# Selected configuration interaction with a rigorous bound on everything left out: 6 electrons in 6 orbitals of VCl(CO) with its V–C bond stretched to 2.70 Å

VCl(CO), linear at the metal, with its V–C bond stretched from 1.92 to 2.70 Å. It lies along z. Bond lengths in Å: C–O 1.15. We keep 6 electrons in 6 localized ROHF/def2-SVP orbitals of the quintet, and freeze the other 48. Filled in the mean field: 1 = πx(C–O). Half filled: 2 = dxy(V), 3 = sd(V), 4 = dyz(V), 5 = dxz(V). Empty: 6 = πx*(C–O). The exchange integrals (pq|pq) listed below are rounded up, to keep the repulsion positive.

H = Σ h_pq E_pq + ½ Σ (pq|rs) (E_pq E_rs − δ_qr E_ps), where E_pq = a†_p↑ a_q↑ + a†_p↓ a_q↓. It is defined by these rounded integrals, in units of 5 millihartree, with h_pq = h_qp and (pq|rs) = (qp|rs) = (rs|pq). Any others are zero.
h11 = −386, h22 = −481, h33 = −338, h44 = −476, h55 = −476, h66 = −300, h15 = 1, h16 = 5, h56 = −9
(11|11) = 129, (11|22) = 29, (11|33) = 29, (11|44) = 30, (11|55) = 30, (11|66) = 105, (22|22) = 145, (22|33) = 80, (22|44) = 132, (22|55) = 132, (22|66) = 36, (33|33) = 62, (33|44) = 79, (33|55) = 79, (33|66) = 35, (44|44) = 141, (44|55) = 130, (44|66) = 37, (55|55) = 141, (55|66) = 38, (66|66) = 114
(15|15) = 1, (16|16) = 28, (23|23) = 4, (24|24) = 6, (25|25) = 6, (34|34) = 2, (35|35) = 2, (45|45) = 6, (56|56) = 1
(11|15) = 2, (11|16) = −23, (11|56) = −4, (22|15) = −1, (22|16) = 4, (22|56) = 7, (33|15) = −1, (33|16) = 4, (33|56) = 3, (44|15) = −1, (44|16) = 5, (44|56) = 7, (55|15) = −1, (55|16) = 5, (55|56) = 7, (66|15) = 1, (66|16) = 5, (66|56) = −4
(15|16) = −2, (23|45) = 2

Proved bounds are rounded outwards, and the gaps between them come from the printed numbers. Means, estimates and other approximate numbers below are rounded one at a time, so a list of them can miss its exact total in the last digit, and one that shows as zero may just be small.

Let E be the lowest energy of 6 electrons with total spin 2. Diagonalizing H among a few configurations gives an upper bound, and second-order perturbation theory estimates what the others add. The aim is to turn that estimate into a lower bound, without using any matrix element between two of the others. Write n1 = E_11, T12 = E_12 + E_21 and so on.

## A cheap bound that depends only on the occupations

Let δn = n − (2, 1, 1, 1, 1, 0), and let X_pq be δn_p for p = q and T_pq for p < q. Let W = ½ Σ (pq|rs) X_pq X_rs, summed over p ≤ q and r ≤ s. Then H − W is a one-electron operator, which is h plus the mean field's Hartree potential, less its Hartree energy and the self-interaction ½ Σ (pr|rq) E_pq:
H − W = −1602 − 89 δn1 − 14.5 δn2 − 15 δn3 − 11.5 δn4 − 12.5 δn5 − 15.5 δn6 + 0.5 T15 − 14 T16 + 6.5 T56
Completing the square on each T in W leaves a screened repulsion between the δn alone. Rounded, with its diagonal lowered until an exact Cholesky factorization shows that W − W′ is a sum of squares, it is
W′ = 46 δn1² + 46.5 δn2² + 25 δn3² + 44.5 δn4² + 44.5 δn5² + 46.5 δn6² + 61 δn1 δn2 + 45 δn1 δn3 + 62 δn1 δn4 + 62 δn1 δn5 + 93 δn1 δn6 + 58 δn2 δn3 + 82 δn2 δn4 + 82 δn2 δn5 + 64 δn2 δn6 + 57 δn3 δn4 + 57 δn3 δn5 + 47 δn3 δn6 + 80 δn4 δn5 + 65 δn4 δn6 + 66 δn5 δn6
Squaring a_p ± a_q and its adjoint shows that ±T_pq is at most n_p + n_q, at most 4 − n_p − n_q, and so at most 2. Bound each T in H − W by the first of these if the mean field puts fewer than two electrons in p and q, by the second if it puts more, and otherwise by 2. Then H ≥ M, where
M = −1637 − 88.5 δn1 − 14.5 δn2 − 15 δn3 − 11.5 δn4 − 18.5 δn5 − 22 δn6 + W′

From here on, write the occupations in a row, and measure energies from that of the mean-field determinant 211110, which is −1573. M is −64 there, so it is a poor bound by itself. But it is positive for most occupations, and only five of the 31 ways to occupy the orbitals with this spin have M ≤ 0:
211110: −64, 211101: −42.5, 211011: −48.5, 210111: −46.5, 201111: −42.5

## Completing the square on the coupling

Let P project on some chosen occupations, with all their spin couplings, and Q on the rest. Take an energy L below the M of all the rest, and let D = Q (M − L) Q and C = Q H P. Then
H − L = (D + C)† D⁻¹ (D + C) + Q (H − M) Q + [P (H − L) P − C† D⁻¹ C].
The first two terms are nonnegative, so E ≥ L whenever the small matrix in brackets is. That matrix is second-order perturbation theory, with M in its denominators in place of the true energies. In each round below, the matrix in brackets was checked to be positive in exact arithmetic, and the upper bound, which is the lowest eigenvalue of PHP rounded up, was checked too. We stop if the two bounds differ by less than 1 millihartree plus 12% of the upper bound's size. Start with P as the occupations just listed.

## Round 1

P has five states. The upper bound is −0.04, and the highest L that works is −10.23. The lowest eigenvector x of the matrix in brackets has its main weights of about 1.00 on 211110.
For the main occupations outside P, the table shows the length v of the part of Hx that has them, the mean energy H̄ of that part, and how much it lowers the energy of x in perturbation theory and in the bound. The table has up to ten of them, those for which its last column is largest.

| occupations | v | H̄ | M | v²/(H̄ − L) | v²/(M − L) |
| --- | --- | --- | --- | --- | --- |
| 111120 | 1.00 | 175.0 | 34.5 | 0.01 | 0.02 |
| 111111 | 0.02 | 84.5 | 2 | 0.00 | 0.00 |
| 011121 | 1.99 | 297.0 | 103.5 | 0.01 | 0.03 |
| 011112 | 27.97 | 213.0 | 67 | 3.50 | 10.13 |

Summed over everything outside P, with unrounded values, the energy of x is lowered by about 3.52 in perturbation theory and by 10.19 in the bound.
In the table, the difference is largest for 011112, so move that into P.

## Round 2

P has six states. The upper bound is −3.65, and the highest L that works is −9.47. The lowest eigenvector x of the matrix in brackets has its main weights of about 0.90 on 211110 and 0.10 on 011112.

| occupations | v | H̄ | M | v²/(H̄ − L) | v²/(M − L) |
| --- | --- | --- | --- | --- | --- |
| 111120 | 0.95 | 175.0 | 34.5 | 0.00 | 0.02 |
| 111111 | 12.50 | 118.0 | 2 | 1.23 | 13.62 |
| 011121 | 5.37 | 297.0 | 103.5 | 0.09 | 0.26 |

Summed over everything outside P, with unrounded values, the energy of x is lowered by about 1.32 in perturbation theory and by 13.89 in the bound.
In the table, the difference is largest for 111111, so move that into P.

## Round 3

P has eleven states. The upper bound is −3.87, and the highest L that works is −4.01. The lowest eigenvector x of the matrix in brackets has its main weights of about 0.98 on 211110 and 0.02 on 011112.

Summed over everything outside P, with unrounded values, the energy of x is lowered by about 0.05 in perturbation theory and by 0.13 in the bound.
The two bounds are now close, so stop here.

## Result

So −1577.01 ≤ E ≤ −1576.87 is proved for this Hamiltonian. The window is 0.14 wide (about 0.70 millihartree), against the 3.87 by which the upper bound lies below the mean-field determinant. Diagonalizing in floating point gives E ≈ −1576.92, which isn't part of the proof.

# The same method for 6 electrons in 6 orbitals of VCl(CO) with its V–C bond stretched to 4.75 Å

VCl(CO), linear at the metal, with its V–C bond stretched from 1.92 to 4.75 Å. It lies along z. Bond lengths in Å: C–O 1.15. We keep 6 electrons in 6 localized ROHF/def2-SVP orbitals of the quintet, and freeze the other 48. Filled in the mean field: 1 = πx(C–O). Half filled: 2 = dxy(V), 3 = s(V), 4 = dyz(V), 5 = dxz(V). Empty: 6 = πx*(C–O). The exchange integrals (pq|pq) listed below are rounded up, to keep the repulsion positive.

H = Σ h_pq E_pq + ½ Σ (pq|rs) (E_pq E_rs − δ_qr E_ps), where E_pq = a†_p↑ a_q↑ + a†_p↓ a_q↓. It is defined by these rounded integrals, in units of 5 millihartree, with h_pq = h_qp and (pq|rs) = (qp|rs) = (rs|pq). Any others are zero.
h11 = −336, h22 = −463, h33 = −291, h44 = −459, h55 = −459, h66 = −232, h16 = 16
(11|11) = 130, (11|22) = 19, (11|33) = 21, (11|44) = 19, (11|55) = 19, (11|66) = 104, (22|22) = 147, (22|33) = 68, (22|44) = 135, (22|55) = 135, (22|66) = 21, (33|33) = 57, (33|44) = 68, (33|55) = 68, (33|66) = 24, (44|44) = 145, (44|55) = 134, (44|66) = 21, (55|55) = 145, (55|66) = 21, (66|66) = 114
(16|16) = 28, (23|23) = 2, (24|24) = 6, (25|25) = 6, (34|34) = 2, (35|35) = 2, (45|45) = 6
(11|16) = −23, (22|16) = 2, (33|16) = 2, (44|16) = 2, (55|16) = 2, (66|16) = 5
(23|45) = 1

Let E be the lowest energy of 6 electrons with total spin 2.

## A cheap bound that depends only on the occupations

Let δn = n − (2, 1, 1, 1, 1, 0), and let X_pq be δn_p for p = q and T_pq for p < q. Let W = ½ Σ (pq|rs) X_pq X_rs, summed over p ≤ q and r ≤ s. Then H − W is a one-electron operator, which is h plus the mean field's Hartree potential, less its Hartree energy and the self-interaction ½ Σ (pr|rq) E_pq:
H − W = −1502 − 77 δn1 − 20.5 δn2 − 19.5 δn3 − 18.5 δn4 − 18.5 δn5 − 8 δn6 − 13 T16
Completing the square on each T in W leaves a screened repulsion between the δn alone. Rounded, with its diagonal lowered until an exact Cholesky factorization shows that W − W′ is a sum of squares, it is
W′ = 54.5 δn1² + 72.5 δn2² + 27.5 δn3² + 71.5 δn4² + 71.5 δn5² + 55.5 δn6² + 21 δn1 δn2 + 23 δn1 δn3 + 21 δn1 δn4 + 21 δn1 δn5 + 108 δn1 δn6 + 68 δn2 δn3 + 135 δn2 δn4 + 135 δn2 δn5 + 21 δn2 δn6 + 68 δn3 δn4 + 68 δn3 δn5 + 24 δn3 δn6 + 134 δn4 δn5 + 21 δn4 δn6 + 21 δn5 δn6
Squaring a_p ± a_q and its adjoint shows that ±T_pq is at most n_p + n_q, at most 4 − n_p − n_q, and so at most 2. Bound each T in H − W by the first of these if the mean field puts fewer than two electrons in p and q, by the second if it puts more, and otherwise by 2. Then H ≥ M, where
M = −1528 − 77 δn1 − 20.5 δn2 − 19.5 δn3 − 18.5 δn4 − 18.5 δn5 − 8 δn6 + W′

From here on, write the occupations in a row, and measure energies from that of the mean-field determinant 211110, which is −1474. M is −54 there, so it is a poor bound by itself. But it is positive for most occupations, and only one of the 31 ways to occupy the orbitals with this spin has M ≤ 0:
211110: −54

## Completing the square on the coupling

In each round below, the matrix in brackets was checked to be positive in exact arithmetic, and the upper bound, which is the lowest eigenvalue of PHP rounded up, was checked too. Start with P as the occupations just listed.

## Round 1

P has one state. The upper bound is 0.00, and the highest L that works is −7.93. The lowest eigenvector x of the matrix in brackets has its main weights of about 1.00 on 211110.

| occupations | v | H̄ | M | v²/(H̄ − L) | v²/(M − L) |
| --- | --- | --- | --- | --- | --- |
| 111111 | 1.41 | 115.0 | 17 | 0.02 | 0.08 |
| 011112 | 28.00 | 210.0 | 92 | 3.60 | 7.85 |

Summed over everything outside P, with unrounded values, the energy of x is lowered by about 3.61 in perturbation theory and by 7.93 in the bound.
In the table, the difference is largest for 011112, so move that into P.

## Round 2

P has two states. The upper bound is −3.66, and the highest L that works is −4.77. The lowest eigenvector x of the matrix in brackets has its main weights of about 0.97 on 211110 and 0.03 on 011112.

| occupations | v | H̄ | M | v²/(H̄ − L) | v²/(M − L) |
| --- | --- | --- | --- | --- | --- |
| 111111 | 6.04 | 115.0 | 17 | 0.30 | 1.68 |

Summed over everything outside P, with unrounded values, the energy of x is lowered by about 0.30 in perturbation theory and by 1.68 in the bound.
In the table, the difference is largest for 111111, so move that into P.

## Round 3

P has seven states. The upper bound is −3.80, and the highest L that works is −3.81. The lowest eigenvector x of the matrix in brackets has its main weights of about 0.98 on 211110 and 0.02 on 011112.

Summed over everything outside P, with unrounded values, the energy of x is lowered by about 0.00 in perturbation theory and by 0.00 in the bound.
The two bounds are now close, so stop here.

## Result

So −1477.81 ≤ E ≤ −1477.80 is proved for this Hamiltonian. The window is 0.01 wide (about 0.050 millihartree), against the 3.8 by which the upper bound lies below the mean-field determinant. Diagonalizing in floating point gives E ≈ −1477.81, which isn't part of the proof.

# The same method for one C=S bond and one C–H σ bond of thioacetaldehyde with its C2–H7 bond stretched to 1.55 Å

Thioacetaldehyde (C₂H₄S, SMILES CC=S, with its heavy atoms numbered from the left), with its C2–H7 bond stretched from 1.09 to 1.55 Å. Bond lengths in Å: C2–S 1.61. We keep 6 electrons in 6 localized RHF/cc-pVDZ orbitals, and freeze the other 26. Filled in the mean field: 1 = σ(C2–S), 2 = σ(C2–H7), 3 = π(C2–S). Empty: 4 = π*(C2–S), 5 = σ*(C2–H7), 6 = σ*(C2–S). The exchange integrals (pq|pq) listed below are rounded up, to keep the repulsion positive.

H = Σ h_pq E_pq + ½ Σ (pq|rs) (E_pq E_rs − δ_qr E_ps), where E_pq = a†_p↑ a_q↑ + a†_p↓ a_q↓. It is defined by these rounded integrals, in millihartree, with h_pq = h_qp and (pq|rs) = (qp|rs) = (rs|pq). Any others are zero.
h11 = −3151, h22 = −2392, h33 = −2251, h44 = −2167, h55 = −1996, h66 = −1996, h12 = −97, h15 = −13, h16 = −219, h25 = −347, h26 = −52, h34 = −250, h56 = −35
(11|11) = 697, (11|22) = 364, (11|33) = 457, (11|44) = 466, (11|55) = 387, (11|66) = 567, (22|22) = 562, (22|33) = 291, (22|44) = 367, (22|55) = 536, (22|66) = 336, (33|33) = 410, (33|44) = 397, (33|55) = 300, (33|66) = 420, (44|44) = 465, (44|55) = 381, (44|66) = 439, (55|55) = 553, (55|66) = 359, (66|66) = 521
(12|12) = 16, (13|13) = 54, (14|14) = 26, (15|15) = 20, (16|16) = 121, (23|23) = 9, (24|24) = 22, (25|25) = 157, (26|26) = 15, (34|34) = 112, (35|35) = 7, (36|36) = 25, (45|45) = 20, (46|46) = 31, (56|56) = 20
(11|12) = −2, (11|15) = −15, (11|16) = 63, (11|25) = 111, (11|26) = 24, (11|34) = 50, (11|56) = −6, (22|12) = 28, (22|15) = 28, (22|16) = 78, (22|25) = 10, (22|26) = −9, (22|34) = 94, (22|56) = 4, (33|12) = −1, (33|15) = −7, (33|25) = 68, (33|26) = 16, (33|34) = −8, (33|56) = −2, (44|12) = 9, (44|16) = 66, (44|25) = 109, (44|26) = 6, (44|34) = 69, (44|56) = −11, (55|12) = 21, (55|15) = 22, (55|16) = 89, (55|25) = 8, (55|26) = −9, (55|34) = 96, (55|56) = −2, (66|12) = −2, (66|15) = −11, (66|16) = 41, (66|25) = 101, (66|26) = 17, (66|34) = 24, (66|56) = −8
(12|15) = 16, (12|16) = 14, (12|25) = 11, (12|26) = 8, (12|34) = 13, (12|56) = 12, (13|14) = 18, (13|23) = 5, (13|24) = 14, (13|35) = 3, (13|36) = −7, (13|45) = 9, (13|46) = 35, (14|23) = 8, (14|24) = 12, (14|35) = 5, (14|36) = 18, (14|45) = 9, (14|46) = 17, (15|16) = 4, (15|26) = 9, (15|34) = 6, (15|56) = 15, (16|25) = 45, (16|26) = −8, (16|34) = 88, (16|56) = −10, (23|24) = 13, (23|35) = 6, (23|36) = 4, (23|45) = 11, (23|46) = 4, (24|35) = 10, (24|36) = 3, (24|45) = 19, (24|46) = 10, (25|26) = 6, (25|34) = 43, (25|56) = −11, (26|34) = −10, (26|56) = 13, (34|56) = −9, (35|36) = 2, (35|45) = 10, (35|46) = 3, (36|45) = 3, (45|46) = 7

Let E be the lowest energy of 6 electrons with total spin 0.

## A cheap bound that depends only on the occupations

Let δn = n − (2, 2, 2, 0, 0, 0), and let X_pq be δn_p for p = q and T_pq for p < q. Let W = ½ Σ (pq|rs) X_pq X_rs, summed over p ≤ q and r ≤ s. Then H − W is a one-electron operator, which is h plus the mean field's Hartree potential, less its Hartree energy and the self-interaction ½ Σ (pr|rq) E_pq:
H − W = −10134 − 582 δn1 − 348.5 δn2 − 243.5 δn3 − 45 δn4 + 61.5 δn5 + 283.5 δn6 − 64.5 T12 − 11 T15 − 5.5 T16 − 5 T25 − 2.5 T26 − 29 T34 − 47.5 T56
Completing the square on each T in W leaves a screened repulsion between the δn alone. Rounded, with its diagonal lowered until an exact Cholesky factorization shows that W − W′ is a sum of squares, it is
W′ = 239 δn1² + 218.5 δn2² + 175 δn3² + 180.5 δn4² + 217 δn5² + 198.5 δn6² + 394 δn1 δn2 + 362 δn1 δn3 + 346 δn1 δn4 + 388 δn1 δn5 + 409 δn1 δn6 + 331 δn2 δn3 + 335 δn2 δn4 + 422 δn2 δn5 + 366 δn2 δn6 + 346 δn3 δn4 + 332 δn3 δn5 + 342 δn3 δn6 + 340 δn4 δn5 + 346 δn4 δn6 + 369 δn5 δn6
Squaring a_p ± a_q and its adjoint shows that ±T_pq is at most n_p + n_q, at most 4 − n_p − n_q, and so at most 2. Bound each T in H − W by the first of these if the mean field puts fewer than two electrons in p and q, by the second if it puts more, and otherwise by 2. Then H ≥ M, where
M = −10240 − 517.5 δn1 − 284 δn2 − 243.5 δn3 − 45 δn4 + 14 δn5 + 236 δn6 + W′

From here on, write the occupations in a row, and measure energies from that of the mean-field determinant 222000, which is −9629. M is −611 there, so it is a poor bound by itself. But it is positive for most occupations, and only 13 of the 141 ways to occupy the orbitals with this spin have M ≤ 0:
222000: −611, 221100: −403, 221010: −293.5, 221001: −100, 220200: −176, 220110: −73.5, 212100: −308, 212010: −299.5, 212001: −40, 211200: −89, 211110: −87.5, 122100: −65, 122010: −11.5

## Completing the square on the coupling

In each round below, the matrix in brackets was checked to be positive in exact arithmetic, and the upper bound, which is the lowest eigenvalue of PHP rounded up, was checked too. Start with P as the occupations just listed.

## Round 1

P has 14 states. The upper bound is −26.5, and the highest L that works is −192.4. The lowest eigenvector x of the matrix in brackets has its main weights of about 0.98 on 222000.

| occupations | v | H̄ | M | v²/(H̄ − L) | v²/(M − L) |
| --- | --- | --- | --- | --- | --- |
| 220002 | 21.0 | 1095 | 474 | 0.3 | 0.7 |
| 211101 | 24.0 | 1017 | 168 | 0.5 | 1.6 |
| 202200 | 19.0 | 959 | 123 | 0.3 | 1.1 |
| 202020 | 157.7 | 907 | 39 | 22.6 | 107.5 |
| 201120 | 13.5 | 1285 | 255 | 0.1 | 0.4 |
| 200220 | 18.7 | 1520 | 490 | 0.2 | 0.5 |
| 121101 | 151.9 | 1398 | 399 | 14.5 | 39.0 |
| 112200 | 13.9 | 920 | 312 | 0.2 | 0.4 |
| 112011 | 84.5 | 1612 | 491.5 | 4.0 | 10.4 |
| 022002 | 119.9 | 1934 | 1010 | 6.8 | 12.0 |

Summed over everything outside P, with unrounded values, the energy of x is lowered by about 50.5 in perturbation theory and by 176.1 in the bound.
In the table, the difference is largest for 202020 and 121101, so move those into P.

## Round 2

P has 17 states. The upper bound is −63.2, and the highest L that works is −97.9. The lowest eigenvector x of the matrix in brackets has its main weights of about 0.92 on 222000, 0.04 on 220200 and 0.03 on 202020.

| occupations | v | H̄ | M | v²/(H̄ − L) | v²/(M − L) |
| --- | --- | --- | --- | --- | --- |
| 220002 | 24.0 | 1095 | 474 | 0.5 | 1.0 |
| 211101 | 22.8 | 1034 | 168 | 0.5 | 2.0 |
| 210210 | 19.7 | 1192 | 143.5 | 0.3 | 1.6 |
| 202200 | 16.0 | 959 | 123 | 0.2 | 1.2 |
| 202011 | 24.7 | 1214 | 289.5 | 0.5 | 1.6 |
| 200220 | 52.6 | 1520 | 490 | 1.7 | 4.7 |
| 120201 | 26.5 | 1625 | 646 | 0.4 | 0.9 |
| 112011 | 55.0 | 1571 | 491.5 | 1.8 | 5.1 |
| 101121 | 45.5 | 2313 | 1075 | 0.9 | 1.8 |
| 022002 | 106.1 | 1934 | 1010 | 5.5 | 10.2 |

Summed over everything outside P, with unrounded values, the energy of x is lowered by about 14.8 in perturbation theory and by 36.0 in the bound.
In the table, the difference is largest for 211101, 210210, 202011, 200220, 112011 and 022002, so move those into P.

## Round 3

P has 25 states. The upper bound is −73.0, and the highest L that works is −84.8. The lowest eigenvector x of the matrix in brackets has its main weights of about 0.91 on 222000, 0.03 on 220200 and 0.03 on 202020.

| occupations | v | H̄ | M | v²/(H̄ − L) | v²/(M − L) |
| --- | --- | --- | --- | --- | --- |
| 220002 | 21.8 | 1095 | 474 | 0.4 | 0.9 |
| 202200 | 15.9 | 959 | 123 | 0.2 | 1.2 |
| 201120 | 18.2 | 1285 | 255 | 0.2 | 1.0 |
| 122001 | 20.4 | 1046 | 171 | 0.4 | 1.6 |
| 121110 | 14.2 | 1162 | 220.5 | 0.2 | 0.7 |
| 120201 | 18.7 | 1625 | 646 | 0.2 | 0.5 |
| 110211 | 29.5 | 2202 | 974.5 | 0.4 | 0.8 |
| 101121 | 44.5 | 2306 | 1075 | 0.8 | 1.7 |
| 020202 | 43.4 | 2499 | 1525 | 0.7 | 1.2 |
| 002022 | 30.7 | 2839 | 1696 | 0.3 | 0.5 |

Summed over everything outside P, with unrounded values, the energy of x is lowered by about 5.2 in perturbation theory and by 13.2 in the bound.
In the table, the difference is largest for 220002, 202200, 201120, 122001, 121110, 120201, 110211, 101121 and 020202, so move those into P.

## Round 4

P has 37 states. The upper bound is −76.0, and the highest L that works is −79.5. The lowest eigenvector x of the matrix in brackets has its main weights of about 0.92 on 222000, 0.03 on 220200 and 0.03 on 202020.

Summed over everything outside P, with unrounded values, the energy of x is lowered by about 1.6 in perturbation theory and by 3.6 in the bound.
The two bounds are now close, so stop here.

## Result

So −9708.5 ≤ E ≤ −9705.0 is proved for this Hamiltonian. The window is 3.5 millihartree wide, against the 76 by which the upper bound lies below the mean-field determinant. Diagonalizing in floating point gives E ≈ −9706.6, which isn't part of the proof.